O(5) quantum rotors on the two-leg ladder

Each site of the infinite two-leg ladder has a unit vector n with 5 components, whose squared angular momentum L² has levels l(l + 3). A site has 2 leg bonds and 1 rung bond.
H = ½ Σ L_i² − 10 Σ_leg n_i·n_j − 20 Σ_rung n_i·n_j.
Bound the ground-state energy per site, e.

Bounds are rounded outwards (lower ones down, upper ones up). Gaps come from the printed bounds.

Write the coupling as −20n·γn, where the matrix γ has 1/4 on leg bonds and 1/2 on rung bonds. Then −1 ≤ γ ≤ 1, and dropping L² gives e ≥ −20. Next give each bond the share |γ_ij| of its ends' kinetic energy. Its ground state is rotation invariant, and there it is |γ_ij| times the pendulum L² − 40 cos θ, with cos θ = n_i·n_j, which is tridiagonal on the zonal harmonics C_l, since cos θ C_l = ((l + 3)C_(l+1) + l C_(l−1))/(2l + 3). Its off-diagonal entries are negative, so putting any positive numbers in place of the C_l bounds it by the least ratio of a row's value to its C_l. Successive ratios C_l/C_(l−1) = 0.615, 0.488, 0.391, 0.318, 0.268, 0.293, 1, 1, … give at least −24.64. The shares add up to ½ per site, so e ≥ −12.320.

Completing a square gives L_i² ≥ div F_i − F_i² for any tangent field F_i. For a matrix B = b(γ), let F_i be the part of (Bn)_i tangent to the sphere, and s = n_i·(Bn)_i. Then L_i² ≥ 4(B_ii − s) + s² − (Bn)_i², and s² − 4s ≥ −4. What is left of H is a quadratic form in unit vectors, which its extreme eigenvalue bounds, so
e ≥ 2 tr b − 2 − ½ max(b² + 40γ),
with the trace taken per site and the maximum over −1 ≤ γ ≤ 1. Closed walks, with steps u = 1/4 and v = 1/2, give tr γ² = 2u² + v² = 3/8, tr γ⁴ = 6u⁴ + 12u²v² + v⁴ = 35/128 and tr γ⁶ = 20u⁶ + 90u⁴v² + 30u²v⁴ + v⁶ = 231/1024, while tr γ = tr γ³ = tr γ⁵ = 0.
b = 5.06 − 3.95γ has tr b = 5.06 and b² + 40γ = 25.6036 + 0.026γ + 15.6025γ² ≤ 41.233, so e ≥ −12.497.
b = 6.22 − 3.89γ − 1.64γ² has tr b = 5.605 and b² + 40γ = 38.6884 − 8.3916γ − 5.2695γ² + 12.7592γ³ + 2.6896γ⁴ ≤ 40.477, so e ≥ −11.029.
b = 6.34 − 3.15γ − 1.63γ² − 1.09γ³ has tr b = 5.72875 and b² + 40γ = 40.1956 + 0.058γ − 10.7459γ² − 3.5522γ³ + 9.5239γ⁴ + 3.5534γ⁵ + 1.1881γ⁶ ≤ 40.221, so e ≥ −10.653.
The spherical model's b = √(40 − 40γ) has tr b ≥ 5.8583 by Gauss quadrature, so e ≥ −10.284, which is the spin-wave energy less 2, but for rounding and the error of that quadrature.

From above, independent rotors with |ψ|² = exp(κ cos θ) have ⟨cos θ⟩ = m(κ) = I_(5/2)(κ)/I_(3/2)(κ) and energy ½κm − 20m². At κ = 11, m = 0.82727 and e ≤ −9.137. The bound from a Jastrow state, |ψ|² = exp(−0.21 × potential energy), is only −4.609. If |ψ|² is the distribution of the directions of correlated Gaussian vectors, the bound is only −8.572.

The table collects the lower bounds, by the degree of b. Gaps to −9.137 are relative to the best trial state's |e|, 9.137.
method | e ≥ | gap | seconds
single bonds | −12.320 | 35% | –
degree 1 | −12.497 | 37% | 0.004
degree 2 | −11.029 | 21% | 0.005
degree 3 | −10.653 | 17% | 0.007
degree 5 | −10.449 | 14% | 0.01
degree 8 | −10.351 | 13% | 0.05
square root | −10.284 | 13% | 0.09
So −10.284 ≤ e ≤ −9.137. Second-order perturbation theory gives −(100 + 1/2 × 400)/20 ≈ −15.000, below the proved floor. Spin waves give −20 + 2 × 5.859 ≈ −8.28, above a trial state.

With the coupling scaled, and the better lower bound's gap relative to the size of the upper bound:
factor | e ≥ (bonds) | e ≥ (square root) | e ≤ | state | gap
1/8 | −0.550 | −0.297 | −0.204 | Jastrow | 46%
1/4 | −1.77 | −1.14 | −0.78 | Gaussian | 46%
1/2 | −4.93 | −3.72 | −2.86 | product | 30%
2 | −28.62 | −25.44 | −23.88 | product | 6.5%
4 | −63.40 | −58.57 | −56.46 | product | 3.7%
16 | −285.70 | −275.14 | −271.16 | product | 1.5%